An electron in a spherical shell with a metal core: local-energy bounds

In effective atomic units, H = −½∇² − 0.5/(r² − 1) acts in the 3D continuum region 1 < r < 2, with ψ = 0 on both walls. The potential is the attraction to the electron's image in a grounded metal core. Bound E, the lowest level with ℓ = 1, from both sides. Levels are counted within that sector.

Bounds are rounded outwards (lower ones down, upper ones up). Gaps come from the printed numbers.

Put r = 1 + x and write the radial function as f(x)/r. On 0 < x < 1,
  Hf = [−(2x + 5x² + 4x³ + x⁴)f″ − (1 − 2x − x²)f]/(4x + 10x² + 8x³ + 2x⁴).
The boundary conditions are f(0) = 0 and f(1) = 0. If f > 0 inside, E lies between the extremes of the local energy e = Hf/f (Barta). For e to stay finite, f needs f″(0) = −½f′(0) and f″(1) = 0.

Degree 4 allows:
  f = x(1 − x)(12 + 9x − 10x²) = 12x − 3x² − 19x³ + 10x⁴,
  f′ = 12 − 6x − 57x² + 40x³,
  f″ = −6 − 114x + 120x²,
  (4x + 10x² + 8x³ + 2x⁴)·Hf = 285x² + 379x³ − 189x⁴ − 365x⁵ − 110x⁶,
  e = (285 + 664x + 475x² + 110x³)/(48 + 156x + 146x² − 4x³ − 62x⁴ − 20x⁵).
Expand both polynomials in x^j(1 − x)^(5 − j):
j | numerator | denominator | ratio
0 | 285 | 48 | 5.94
1 | 2089 | 396 | 5.28
2 | 5981 | 1250 | 4.78
3 | 8369 | 1850 | 4.52
4 | 5726 | 1232 | 4.65
5 | 1534 | 264 | 5.81
The denominators are positive, so f has no other zero and e is a weighted mean of the ratios. Rows 3 and 0 prove 4.52 ≤ E ≤ 5.94.

Degree 6 does better:
  f = x(1 − x)(40 + 30x − 19x² − 27x³ + 13x⁴) = 40x − 10x² − 49x³ − 8x⁴ + 40x⁵ − 13x⁶,
  f′ = 40 − 20x − 147x² − 32x³ + 200x⁴ − 78x⁵,
  f″ = −20 − 294x − 96x² + 800x³ − 390x⁴,
  (4x + 10x² + 8x³ + 2x⁴)·Hf = 778x² + 1811x³ − 24x⁴ − 2647x⁵ − 1069x⁶ + 774x⁷ + 377x⁸,
  e = (778 + 2589x + 2565x² − 82x³ − 1151x⁴ − 377x⁵)/(160 + 520x + 544x² + 22x³ − 310x⁴ − 124x⁵ + 50x⁶ + 26x⁷).
Expand both polynomials in x^j(1 − x)^(7 − j):
j | numerator | denominator | ratio
0 | 778 | 160 | 4.8625
1 | 8035 | 1640 | 4.8994
2 | 34437 | 7024 | 4.9028
3 | 78808 | 16142 | 4.8822
4 | 103181 | 21218 | 4.8629
5 | 76501 | 15678 | 4.8795
6 | 29270 | 5920 | 4.9443
7 | 4322 | 888 | 4.8671
Rows 0 and 6 prove 4.8625 ≤ E ≤ 4.9443. Subdivision sharpens that to 4.8625 ≤ E ≤ 4.9013, with e least at x = 0.

The next level in the sector is Δ ≈ 14.7 higher. Polynomials fitted to flatten e about a numerical solution's energy, checked exactly, give:
degree | lower | upper | gap/Δ | seconds
6 | 4.874 | 4.903 | 0.0020 | 0.008
8 | 4.88759 | 4.88855 | 6.5e-5 | 0.01
10 | 4.888046 | 4.888072 | 1.8e-6 | 0.02
12 | 4.8880584 | 4.8880596 | 8.2e-8 | 0.02

At E ≈ 4.888 the eigenfunction's series begins x − 0.25x² − 1.23x³ − 0.136x⁴ + 0.822x⁵, and f/40 begins x − 0.25x² − 1.23x³ − 0.2x⁴ + x⁵. The printed f of degree 6 has ⟨r⟩ ≈ 1.496, against 1.496 for the eigenfunction (both uncertified). Its bounds are 0.0026 Δ apart, while its mean energy is only 6.7e-8 Δ above E (from unrounded values).

The sector's lowest level of H + gr² is concave in g, with slope ⟨r²⟩. Local-energy bounds put it above 5.11487 at g = 0.1, above 4.66083 at g = −0.1 and below 4.88806 at g = 0. The two chords give 2.2681 ≤ ⟨r²⟩ ≤ 2.2723.